Lattice gas on the half-garnet lattice, with V₁, V₂, V₃, V₄ and V₄′

The infinite half-garnet lattice has sites (3,0,−2), (2,1,0), (−2,3,0), (0,2,1), (1,0,2), (0,−2,3), repeated with periods (4,4,4), (4,−4,4) and (−4,4,4), with metric R² = x² + y² + z². Each site has an occupation n = 0 or 1, and H = Σ V nᵢnⱼ, counting each pair once, with couplings labelled by symmetry class.

class | R² | example | pairs per site
1 | 6 | (2,1,0) to (0,2,1) | 2
2 | 20 | (2,1,0) to (−2,3,0) | 2
3 | 22 | (−2,3,0) to (1,0,2) | 2
4 | 38 | (6,3,0) to (1,0,2) | 4
4′ | 38 | (−6,1,0) to (0,2,1) | 2

Bound the least energy per site E₀ at each density θ from 0 to 1/3, for (V₁, V₂, V₃, V₄, V₄′) = (4, 3, 2, 4, 2).

With spatial averages θ = ⟨n⟩ and P = ⟨nᵢnⱼ⟩, the energy per site is E = 2V₁P₁ + 2V₂P₂ + 2V₃P₃ + 4V₄P₄ + 2V₄′P₄′. An inequality that holds in every state of a small cluster can be averaged over all the cluster's symmetry images. That makes it a linear constraint on these moments in any configuration, periodic or not. Below, a, b, c, … are the values on a cluster's sites, in order, and brackets give the classes of their pairs. Coexisting domains of two structures attain the chord between their points (θ, E). Kanamori's method proves a chord to be E₀ by writing E minus the chord as a sum of nonnegative terms.

For (4, 3, 2, 4, 2), E = 8P₁ + 6P₂ + 4P₃ + 16P₄ + 4P₄′. A search of periodic cells suggests these structures, with moments (θ, P₁, P₂, P₃, P₄, P₄′):
I: the empty lattice; (0, 0, 0, 0, 0, 0); E = 0
II: particles only where z ≡ 3 mod 4 (6-site cell, space group F222); (1/6, 0, 0, 0, 0, 0); E = 0
III: particles only where 3x + 4z ≡ 1, 5, 10, 14, 19, 23 mod 24 (36-site cell, space group P4₁2₁2); (2/9, 1/18, 0, 0, 0, 0); E = 4/9
IV: particles only at (2,1,−8), (1,0,−6), (0,−2,−5), (6,5,−4), (−4,6,−3), (4,6,−3), (−3,4,−2), (3,8,−2), (4,−6,−1), (12,2,−1), (−10,3,0), (−2,3,0), (2,9,0), (0,2,1), (0,10,1), (1,−8,2), (7,−4,2), (1,0,2), (8,−2,3), (−8,6,3), (−6,−1,4), (6,5,4), (−6,7,4), (−2,13,4), (4,−2,5), (−3,−4,6), (−5,0,6), (11,0,6), (5,4,6), (2,1,8), (−2,3,8), (0,−6,9), (−1,4,10), with periods (8,8,8), (8,8,−16), (8,−16,8) (108-site cell, space group P3₂12); (11/36, 1/12, 1/36, 5/36, 0, 1/36); E = 3/2
V: particles only where y ≡ 1 mod 2 (6-site cell, space group I4₁22); (1/3, 0, 1/3, 0, 0, 0); E = 2

Chord I–II is exact, as E = 8P₁ + 6P₂ + 4P₃ + 16P₄ + 4P₄′ ≥ 0.
On the 6-site cluster a (3,0,−2), b (2,1,0), c (−2,3,0), d (0,2,1), e (1,0,2), f (0,−2,3) [ab, bd, be, cd, de, ef in class 1; ae, bc, df in 2; ad, bf, ce in 3; ac, af, cf in 4], the integer N = a+b+c+d+e+f has ⟨N⟩ = 6θ and ⟨N²⟩ = 6θ + 12P₁ + 6P₂ + 6P₃ + 6P₄, so (N−1)(N−2) ≥ 0 gives L₁ = 1 − 6θ + 6P₁ + 3P₂ + 3P₃ + 3P₄ ≥ 0.
Chord II–III is exact, as E − (8θ − 4/3) = (4/3)L₁ + 2P₂ + 12P₄ + 4P₄′ ≥ 0.
On the 5-site cluster a (3,0,−2), b (2,1,0), c (−2,3,0), d (0,2,1), e (0,−2,3) [ab, bd, cd in 1; bc, de in 2; ad, be in 3; ac, ae, ce in 4], N = a+b+c+d+e has ⟨N⟩ = 5θ and ⟨N²⟩ = 5θ + 6P₁ + 4P₂ + 4P₃ + 6P₄, so (N−1)(N−2) ≥ 0 gives L₂ = 1 − 5θ + 3P₁ + 2P₂ + 2P₃ + 3P₄ ≥ 0.
On a (3,0,−2), b (5,4,−2), c (4,2,−1), d (2,1,0), e (−2,3,0), f (6,3,0), g (0,2,1), k (1,0,2), l (−1,4,2), m (0,−2,3), o (2,−1,4), add these lines, whose means follow the arrows:
  3b − 5(a + c + d + e + g + k + l + m + o) → −42θ
  4(ad + cd + dk + eg + gl + km + ko) + ac + dg + el + gk + mo − 3bf → 30P₁
  4(ak + cg + de + do + gm + kl) + 3df → 27P₂
  ag + ck + dl + dm + ek + go − 3bd → 3P₃
  4(ae + am + cl + co + em + lo) + 3(bg + fk) → 30P₄
  4(ao + ce + lm) → 12P₄′
  al + cm + eo − 3bk → 0, in a further class 5, with R² = 48
Over 2¹¹ states the least sum is −9, so L₃ = 3 − 14θ + 10P₁ + 9P₂ + P₃ + 10P₄ + 4P₄′ ≥ 0.
Chord III–IV is not proved: E − ((38/3)θ − 116/45) = (1/90)L₁ + (28/15)L₂ + (7/30)L₃ + (2/15)P₂ + (241/30)P₄ + (46/15)P₄′ ≥ 0 falls 28/135 short, at moments (4/15, 1/15, 0, 1/15, 0, 0) for which no structure was found.
On the tetrahedron a (3,0,−2), b (2,1,0), c (−2,3,0), d (0,−2,3) [ab in 1; bc in 2; bd in 3; ac, ad, cd in 4], N = a+b+c+d has ⟨N⟩ = 4θ and ⟨N²⟩ = 4θ + 2P₁ + 2P₂ + 2P₃ + 6P₄, so (N−1)(N−2) ≥ 0 gives L₄ = 1 − 4θ + P₁ + P₂ + P₃ + 3P₄ ≥ 0.
On a (4,−2,−3), b (3,0,−2), c (4,2,−1), d (2,1,0), e (−2,3,0), f (6,3,0), g (−1,−4,2), k (1,0,2), l (−1,4,2), m (0,−2,3), o (2,−1,4), p (4,−2,5), add:
  −(e + l) − 3(a + b + c + f + g + m + o + p) − 5(d + k) → −36θ
  2(ab + cf + dk + gm + op) + bc + bd + cd + km + ko + mo → 16P₁
  2(ac + bk + do + mp) + de + df + gk + kl → 12P₂
  2(bf + ck + dm + go) + ad + kp → 10P₃
  3(af + ak + dg + dp + fk + gp) + be + bm + cl + co + em + lo → 24P₄
  ce + lm → 2P₄′
Over 2¹² states the least sum is −8, so L₅ = 4 − 18θ + 8P₁ + 6P₂ + 5P₃ + 12P₄ + P₄′ ≥ 0.
On the sites of L₅, add:
  −3(c + m) − 4(a + b + f + g + o + p) − 7(d + k) → −44θ
  4dk + 2(ab + bd + cf + gm + ko + op) + bc + cd + km + mo − 2el → 18P₁
  3(bk + do) + 2(ac + de + df + gk + kl + mp) → 18P₂
  2(ad + bf + ck + dm + go + kp) − (dl + ek) → 10P₃
  4(af + ak + dg + dp + fk + gp) + 2(be + lo) + bm + cl + co + em → 32P₄
  2bo + ce + lm → 4P₄′
Over 2¹² states the least sum is −10, so L₆ = 5 − 22θ + 9P₁ + 9P₂ + 5P₃ + 16P₄ + 2P₄′ ≥ 0.
On a cluster of 16 sites, optimized weights (not listed), checked on all 2¹⁶ states, give L₇ = 3 − θ + 5P₁ − 7P₂ − 18P₃ + 21P₄ + 20P₄′ ≥ 0.
Chord IV–V is not proved: E − (18θ − 228/55) = (17/330)L₄ + (41/55)L₅ + (13/66)L₆ + (7/165)L₇ + (943/330)P₄ + (332/165)P₄′ ≥ 0 falls 8/55 short, at moments (18/55, 1/11, 4/55, 8/55, 0, 0) for which no structure was found.

So at chemical potential μ the ground state has θ = 1/6 for 0 < μ < 8. This leaves out the structures next to an unproved chord. A linear program at fixed θ also bounds E₀, starting from the range that the one-site moment leaves each term alone (Fréchet's inequalities). The table gives its bound at the θ of II, III, IV and V as larger clusters are admitted, and the worst gap there, relative to the 20/9 by which V beats a random arrangement with the same θ, which has E = 38/9.

θ | 1/6 | 2/9 | 11/36 | 1/3 | gap
each term alone (Fréchet) | 0 | 0 | 0 | 0 | 90%
plus L on ≤ 4 sites | 0 | 0 | 8/9 | 4/3 | 30%
plus L on ≤ 5 sites | 0 | 2/9 | 19/18 | 4/3 | 30%
plus L on ≤ 6 sites | 0 | 4/9 | 10/9 | 4/3 | 30%
plus L on ≤ 11 sites | 0 | 4/9 | 187/144 | 5/3 | 15%
plus L on ≤ 12 sites | 0 | 4/9 | 73/54 | 70/39 | 9.2%
plus L on ≤ 16 sites | 0 | 4/9 | 8663/6345 | 2059/1101 | 6.1%

The searches whose results were kept took 2 s.